How much charge puts OH⁸⁺'s 1sσ level at −625/18?

An electron in ℝ³ has H = −½Δ − λ(8/r_A + 1/r_B) in atomic units, with A and B fixed 0.12 apart. 1sσ is the lowest level with axial angular momentum 0. We enclose the coupling λ at which its energy is −625/18.

Bounds are rounded outwards (lower ones down, upper ones up), and the denominator ⟨P·WP⟩ is rounded down. Gaps come from the printed bounds.

Put ξ = (r_A+r_B)/0.12, η = (r_B−r_A)/0.12 and ψ = e^(−0.5ξ)P(ξ,η). Times 2r_Ar_B, the equation becomes LP = λWP, with W = 1.08ξ + 0.84η ≥ 0.24 and
LP = −(ξ²−1)(P_ξξ − P_ξ) − 2ξ(P_ξ − 0.5P) − (1−η²)(P_ηη − 0.25P) + 2ηP_η.
L is symmetric for the weight e^(−ξ), under which ξ and η are independent, with ⟨ξ⟩ = 2, ⟨ξ²⟩ = 5, ⟨η²⟩ = 1/3, ⟨η⁴⟩ = 1/5, ⟨η⁶⟩ = 1/7 and ⟨η⁸⟩ = 1/9.

λ is the lowest eigenvalue of this problem, and Temple's bound needs a floor ρ under the second. The values of 1/λ are the eigenvalues of the attraction relative to −½Δ + 625/18. For one charge Z they are (3/25)Z times 1 (once), 1/2, 1/3, …, from hydrogen's levels at m = 0. By Weyl's inequality, the sum's second is at most A's second plus B's first. So 1/λ₂ ≤ (24/25)(1/2) + (3/25)(1), and ρ = 5/3 will do. Adding the two top ones already gives λ ≥ 25/27.

L acts as
L(1) = 0.25 + ξ − 0.25η²,
L(η) = 2.25η + ξη − 0.25η³,
L(η²) = −2 + 6.25η² + ξη² − 0.25η⁴,
so P = 10 + 4η + η² has LP = 0.5 + 10ξ + 9η + 4ξη + 3.75η² + ξη² − η³ − 0.25η⁴ and WP = 10.8ξ + 8.4η + 4.32ξη + 3.36η² + 1.08ξη² + 0.84η³.
Then ⟨P·LP⟩/⟨P·WP⟩ ≈ 253.4810/266.0960, the mean, is between 0.95259 and 0.9526, so λ ≤ 0.9526. The residual f = LP − 0.95WP is
0.5 − 0.26ξ + 1.02η − 0.104ξη + 0.558η² − 0.026ξη² − 1.798η³ − 0.25η⁴.
Averaged over η, f² is about 0.4904 − 0.3393ξ + 0.07585ξ², and its exact coefficients give ⟨f²⟩ ≤ 0.192. The variance is at most ⟨f²/W⟩/⟨P·WP⟩, and W ≥ 0.24 puts that under 0.192/(0.24×266.0960) ≤ 0.00301. Temple's bound, mean − variance/(ρ − mean), is λ ≥ 0.95259 − 0.00301/(5/3 − 0.9526) ≥ 0.9483.

Goerisch's device recovers what W ≥ 0.24 wastes: for any polynomial w, ⟨f²/W⟩ ≤ 2⟨fw⟩ − ⟨Ww²⟩ + ⟨(f−Ww)²⟩/0.24. From 0.800 at w = 0, the best w of degrees (0,1) in ξ and η gives 0.736 (λ ≥ 0.94871), (1,2) gives 0.528 (λ ≥ 0.94981), (1,4) gives 0.278 (λ ≥ 0.95112), (2,6) gives 0.208 (λ ≥ 0.95149) and (4,8) gives 0.171 (λ ≥ 0.95169).

At w = 0, dropping any term but the 10 from 10 + 4η + η² leaves [0.23, 1.01] without 4η and [0.884, 0.955] without η².

Lehmann's method maximizes Temple's bound over all P of given degrees in ξ and η, still with ρ = 5/3. The small w has the same degrees as P, and the large w, which the gap refers to, one more in ξ and two more in η. Each row raises whichever degree turns out to help more.
degrees | λ ≥ (small w) | λ ≥ (large w) | λ ≤ | gap/λ | time
(0,0) | 0.334 | 0.836 | 1.004 | 18% | 2 ms
(0,1) | 0.902 | 0.942 | 0.955 | 1.4% | 3 ms
(0,2) | 0.94953 | 0.95171 | 0.95254 | 0.087% | 4 ms
(1,2) | 0.95136 | 0.95208 | 0.95245 | 0.039% | 10 ms
(1,3) | 0.95209 | 0.95229 | 0.95243 | 0.015% | 20 ms
(2,3) | 0.952317 | 0.952375 | 0.952414 | 0.0041% | 40 ms
(3,3) | 0.952375 | 0.952397 | 0.952412 | 0.0016% | 70 ms
(4,3) | 0.9523928 | 0.9524050 | 0.9524117 | 0.00070% | 90 ms
(5,3) | 0.9523985 | 0.9524076 | 0.9524116 | 0.00042% | 0.1 s

By scaling, charges 8 and 1 at the distance 0.12λ have the energy (−625/18)/λ². By the virial theorem, distance times energy falls as they part, so OH⁸⁺ at 0.12 has 1sσ below (−625/18)/0.952412 ≤ −36.45.